Weighted cluster bounds for the Kondo lattice model on the chain at n = 1

Spin-½ electrons move on an infinite one-dimensional lattice. Each site i also has a localized spin ½, labelled i′. The bonds are j–(j+1). Each site has two bonds.

  H = −Σ_bonds t T_ij + Σ_sites J_K S_i·S_i′,

with T_ij = Σ_σ (c†_iσ c_jσ + h.c.) and S_i the spin at i. Here t = 1 and J_K = 4. There is n = 1 electron per site, and e is the ground-state energy per site. How well do clusters of 2 to 5 sites, and stars, bound e from below?

Bounds are rounded outwards (lower ones down, upper ones up), and levels are rounded down unless marked “about”. Unless stated otherwise, gaps and percentages come from the printed numbers.

Single bonds. Sharing each site's terms equally among its bonds writes H as a sum of two-site operators h.
  1 per cell: h = −T_12 + 2(S_1·S_1′ + S_2·S_2′). With N = 0 to 4 electrons the lowest levels are 0, −0.5 − √3 ≥ −2.2321, −0.5 − 0.5√33 ≥ −3.3723, −0.5 − √3 ≥ −2.2321 and 0.
The minima add, so e ≥ −3.3723.

Stars. Give each site its own terms and half of each of its bonds. Its neighbours then enter through a single orbital 2, with hopping ½√(Σt²).
  Σt² = 2 × 1², so h = −√0.5 T_12 + 4 S_1·S_1′, with lowest levels 0, −1.5 − 0.5√11 ≥ −3.1584, −3.1775, −1.5 − 0.5√11 ≥ −3.1584 and 0 for N = 0 to 4.
So e ≥ −3.1775.

Upper bounds come from trial states. Uncorrelated sites, filled at random so as to minimize just the on-site terms, have energy −3. A Fermi sea among frozen local spins (hardly any net spin) gives e ≤ −1.677609. Matrix-product states of bond dimension 16 and 40 give e ≤ −3.170822 and −3.170831. A gap is the distance from a lower bound to −3.170831, relative to the energy −3 + 3.170831 = 0.170831 gained over the uncorrelated sites.

Anderson's clusters. Averaging a ground state over the lattice's symmetries keeps its energy and gives equivalent terms equal means. So if a cluster operator h has the same total coefficient, for each type of term, as one cell of H, then e = ⟨h⟩, which is at least the lowest level λ of h over all sectors of particle number and Sᶻ. Particle–hole symmetry makes a chemical potential unnecessary. A cluster's means refer to the lowest state of h, or to a mixture if there are several. The table gives the lower bound on e when each total is shared equally, and when the shares are optimized.
row | sites | bonds | largest sector | equal weights | optimized | gap | seconds
(a) | 0 1 2 | 2 | 56 | −3.264383 | −3.174975 | 2.4% | <0.1
(b) | 0 1 2 3 | 3 | 346 | −3.232196 | −3.172527 | 0.99% | 0.1
(c) | 0 1 2 3 4 | 4 | 2252 | −3.216515 | −3.171772 | 0.55% | 0.9
Optimized, (a) with 3 sites beats every equal-weight row.

Number the sites as listed, from 1. Row (a) has bonds 12 23. Its optimized weights round to
  h = −(T_12 + T_23)/2 + 0.04(S_1·S_1′ + S_3·S_3′)/2 + 3.96 S_2·S_2′.
With 0, 1, 2, … electrons the lowest levels are about 0.00, −3.130, −3.161, −3.175, −3.161, −3.130, 0.00. The proved minimum gives e ≥ −3.174979. A separate certificate, not shown, has less rounded coefficients, and its own minimum over all particle numbers gives −3.174975.

Row (b) has bonds 12 23 34. Its optimized weights round to
  h = −0.5(T_12 + T_34)/2 − 0.5 T_23 + 0.01(S_1·S_1′ + S_4·S_4′)/2 + 3.99(S_2·S_2′ + S_3·S_3′)/2.
The levels are about 0.00, −1.85, −3.160, −3.167, −3.173, −3.167, −3.160, −1.85, 0.00. The proved minimum gives e ≥ −3.172571. A separate certificate with less rounded coefficients gives −3.172527.

Row (c) has bonds 12 23 34 45. In its certificate, h is the sum over rows of the coefficient times the average of the operators.
operators | equal share | mean at equal shares (uncertified) | optimized coefficient, rounded
T_ij, total −1:
  T_12, T_45 | 1/2 | 0.45 | −0.33
  T_23, T_34 | 1/2 | 0.44 | −0.67
S_i·S_i′, total 4:
  S_1·S_1′, S_5·S_5′ | 2/5 | −0.71 | 0
  S_2·S_2′, S_4·S_4′ | 2/5 | −0.68 | 2.7
  S_3·S_3′ | 1/5 | −0.68 | 1.3
The levels are about 0.00, −1.32, −2.38, −3.169, −3.170, −3.172, −3.170, −3.169, −2.38, −1.32, 0.00. The proved minimum gives e ≥ −3.171799. A separate certificate with less rounded coefficients gives −3.171772. Equal weights let ⟨S_3·S_3′⟩ exceed ⟨S_1·S_1′⟩ by 0.03, and the optimum brings both to about −0.70.

Reweighting (c) gains 0.044743, or 98% of its gap at equal weights. By the unrounded bounds of separate runs, reweighting only S_i·S_i′ gives 98% of that gain and only T_ij gives under 1%.

Result: −3.171772 ≤ e ≤ −3.170831, a gap of 0.55%. The lower bound comes from the separate certificate for row (c).